Delsarte–Yudin bounds for 108 axes on ℝP⁶ with the Yukawa repulsion exp(−2r)/r

N = 108 undirected axes in ℝ⁷ act as classical particles. Two at an angle θ have the distance r = sin θ. The energy E sums exp(−2r)/r over all 5778 pairs, and E₀ is its minimum.

Bounds are rounded outwards (lower ones down, upper ones up). Gaps come from the printed bounds.

Write exp(−2r)/r as f(t), with t = cos²θ. The zonal polynomials of ℝP⁶ are P₁ = (7t − 1)/6, P₂ = (33t² − 18t + 1)/16, P₃ = (143t³ − 143t² + 33t − 1)/32, P₄ = (4199t⁴ − 6188t³ + 2730t² − 364t + 7)/384, … By the addition theorem, each structure factor S_k = 1 + (1/54) Σ_pairs P_k(t) is a sum of squares. For h = Σ c_k P_k,
E = 5832 c₀ − 54 h(1) + Σ_pairs (f − h) + 54 Σ_(k≥1) c_k S_k,
so E₀ ≥ 5832 c₀ − 54 h(1) if h ≤ f and c₁, c₂, … ≥ 0.

Where should h touch f? The uniform moments are ⟨t^j⟩ = 1/7, 1/21, 5/231, 5/429, … If S₁ to S_m vanished, a particle's 107 partners would have Σ t^j = 108⟨t^j⟩ − 1 = 101/7, 29/7, 103/77, 37/143, … up to j = m. Rule m, the Gauss or Radau quadrature for these sums, puts w partners at each root t of a polynomial. As f's derivatives are nonnegative, its Hermite interpolant there is an h ≤ f. Each has c_k ≥ 0, and proves E₀ ≥ 54 Σ w f. The last column is the rule's own 1 + Σ w P_(m+1)(t), which no real configuration can make negative. All entries are calculated from the unrounded t and w.
m | polynomial | t (w) | f(t) | lower bound | S_(m+1)
1 | 749t − 101 | 0.135 (107) | 0.1673 | 966.7 | −4.5
2 | t(101t − 29) | 0 (56.75), 0.287 (50.25) | 0.1353, 0.2188 | 1008.56 | −0.66
3 | 110t² − 39t + 1 | 0.028 (68.69), 0.327 (38.31) | 0.1412, 0.2362 | 1012.145 | 1.9
At m = 4, the rule has a root outside (0, 1). Rule 3 has S₅ = 1.1, S₆ = 0.18, S₇ = 1.7, S₈ = 0.74, S₉ = 1.0, and nothing negative up to k = 16, so by duality those degrees add nothing.

For an explicit h of degree 3, round the nodes to 0.03, 0.03, 0.33, 0.33 (doubled where h is tangent). Calculated unrounded and shown to 7 decimals, f's divided differences are
order 0: 0.1416293, 0.1416293, 0.2376796, 0.2376796
order 1: 0.2168076, 0.3201675, 0.4677447
order 2: 0.344533, 0.4919238
order 3: 0.4913026
h = 0.1416293 + 0.2168076(t − 0.03) + 0.344533(t − 0.03)² + 0.4913026(t − 0.03)²(t − 0.33)
= 0.1352893 + 0.2063056t + 0.152925t² + 0.4913026t³
= 0.1826779 + 0.38085 P₁ + 0.3123528 P₂ + 0.1099418 P₃.
Here f − h = (t − 0.03)²(t − 0.33)² f⁽⁴⁾(ξ)/24 ≥ 0, h(1) = 0.9858225 and E₀ ≥ 1012.14.

The best of 551 numerical descents has, numerically, 81 kinds of site, with t from 0 to 0.503. Its verified energy gives 1012.145 ≤ E₀ ≤ 1012.988. Random positions average 1077.05, so the correlation energy (the amount that the upper bound saves) is 64.06. Relative to the correlation energy, the gap is 72% at degree 1, 6.9% at 2 and 1.3% at 3.

Of the remaining gap of 0.843, Σ (f − h) supplies 70.7% (all shares are uncertified, and from unrounded values). Here the trial's pairs are assigned to the relaxed optimum's nearest shell in t:
r | partners, relaxed | partners, trial | share of gap
0.821 | 38.3 | 38.85 | 49.2%
0.986 | 68.7 | 68.15 | 21.5%
The S_k supply 29.3%. Forbidding P_k at degree 3 adds the last column to the relative gap. A 0 means zero within the solvers' tolerance.
k | c_k | relaxed S_k | trial S_k | share of gap | loss
1 | 0.380 | 0 | 8.3×10⁻⁵ | 0.2% | 315%
2 | 0.311 | 0 | 0.0010 | 2.0% | 71%
3 | 0.108 | 0 | 0.039 | 27.1% | 5.6%

No slack term can exceed the gap, so a ground state has every r ≥ 0.31 (by interval bounds on the last f − h; the trial's least is 0.705) and S₁ ≤ 0.843/(54c₁) ≤ 0.042.